The transverse-field Ising model on an 11-site fragment of the square lattice, at Γ = 1.5

With Pauli matrices on 11 sites, H = C − Γ Σ Xᵢ and C = Σ J ZᵢZⱼ over 14 bonds:
J = 1 on 1–3, 2–3, 3–4, 3–6, 4–5, 4–7, 5–8, 6–7, 6–9, 7–8, 7–10, 8–11, 9–10, 10–11
Bound the lowest energy E₀.

Bounds are rounded outwards (lower ones down, upper ones up), and the values g(b) are rounded down before they are summed. Errors come from the printed bounds.

C is least, −14, in 2 configurations, such as {1,2,4,6,8,10} down. So −14 − 11×1.5 = −30.5 ≤ E₀ ≤ −16.5, the energy with every X = 1. Give each site half of its bonds' energy, of size at most ½Σ|J|. Xᵢ anticommutes with that, so E₀ ≥ −2×√(1.5² + 0.5²) − 3×√(1.5² + 1²) − 4×√(1.5² + 1.5²) − 2×√(1.5² + 2²) ≥ −22.056.

No off-diagonal element is positive, so E₀ ≥ min Hψ/ψ over configurations, for any ψ > 0 (Barta). Take ψ = r^(C/2) with r = 0.747. If flipping site i raises C by 2bᵢ, then Hψ/ψ = Σ g(bᵢ) with g(b) = −b/2 − 1.5×0.747ᵇ, which is at least −2.468 at b = 4, −2.126 at 3, −1.838 at 2, −1.621 at 1, −1.5 at 0, −1.509 at −1, −1.689 at −2, −2.099 at −3, −2.818 at −4. The worst configuration at each value of C:
C | configurations | down spins of the worst | Hψ/ψ
−14 | 2 | {1,2,4,6,8,10} | 2g(4) + 4g(3) + 3g(2) + 2g(1) ≥ −22.196
−12 | 4 | {1,4,6,8,10} | g(4) + 4g(3) + 4g(2) + g(1) + g(−1) ≥ −21.454
−10 | 10 | {3,5,7,9} | 2g(4) + 2g(3) + 2g(2) + 4g(1) + g(−2) ≥ −21.037
−8 | 48 | {1,2,4,6,8} | g(4) + 3g(3) + 2g(2) + 2g(1) + 2g(0) + g(−3) ≥ −20.863
−6 | 118 | {1,2,3,4,6,8,10} | g(4) + 2g(3) + 3g(2) + 2g(1) + 2g(−1) + g(−4) ≥ −21.312
−4 | 220 | {4,8,10} | 3g(3) + 3g(2) + g(0) + 2g(−1) + g(−2) + g(−3) ≥ −20.198
−2 | 382 | {1…6,8,10} | g(4) + g(3) + 2g(2) + 2g(1) + 3g(−1) + g(−2) + g(−4) ≥ −20.546
0 | 480 | {1,2,3,4,6,8} | g(3) + 2g(2) + 2g(1) + 2g(0) + 2g(−1) + g(−3) + g(−4) ≥ −19.979
2 | 382 | {8,10} | 2g(3) + g(2) + 3g(0) + 2g(−1) + 2g(−3) + g(−4) ≥ −20.624
4 | 220 | {1,2,4} | g(3) + g(2) + 2g(1) + g(0) + 3g(−2) + 3g(−3) ≥ −20.07
6 | 118 | {3} | g(4) + 2g(1) + 2g(−1) + 3g(−2) + 2g(−3) + g(−4) ≥ −20.811
8 | 48 | {8} | g(3) + 2g(0) + 2g(−1) + 2g(−2) + 3g(−3) + g(−4) ≥ −20.637
10 | 10 | {5} | g(2) + 4g(−1) + 2g(−2) + 2g(−3) + 2g(−4) ≥ −21.086
12 | 4 | {1} | g(1) + g(−1) + 4g(−2) + 4g(−3) + g(−4) ≥ −21.1
14 | 2 | {} | 2g(−1) + 3g(−2) + 4g(−3) + 2g(−4) ≥ −22.117
So Barta's bound is E₀ ≥ −22.196.

The eigenvector certifies −19.70397 ≤ E₀ ≤ −19.70396. It has mean X ≈ 0.70, and weight ≈ 0.20 on the 2 minima of C. Optimized Barta and Rayleigh bounds, with sizes counted after symmetry, and errors from that upper end relative to the 3.20396 that it gains below −16.5:
  log ψ ∝ C (1 parameter): −22.176 (77%) and −19.332 (12%)
  a weight per bond (7 parameters, 0.1 s): −21.916 (69%) and −19.356 (11%)
  + ZᵢZⱼ at distance 2 (18 parameters, 0.2 s): −20.415 (22%) and −19.623 (2.5%)
  + all ZᵢZⱼ (28 parameters): −20.169 (15%) and −19.665 (1.2%)
  + any function of each bᵢ (34 parameters, 0.4 s): −19.978 (8.6%) and −19.685 (0.59%)
Minimizing ⟨H⟩ subject only to ⟨O†O⟩ ≥ 0 needs no enumeration. It gives −20.119 (13%; 91 moments) with O spanned by 1 and single Paulis, −20.119 (13%; 172 moments) with bond ZZ too and −19.767 (2.0%; 932 moments, 1 s) with all bond strings.

The two simple lower bounds at other fields, each retuned:
Γ | anticommutation ≥ | r | Barta ≥ | E₀ ≤
0.25 | −14.33 | 0.45 | −14.49 | −14.16
1 | −18.17 | 0.674 | −18.35 | −16.55
3 | −36.20 | 0.852 | −36.23 | −34.24
10 | −111.02 | 0.9514 | −111.03 | −110.35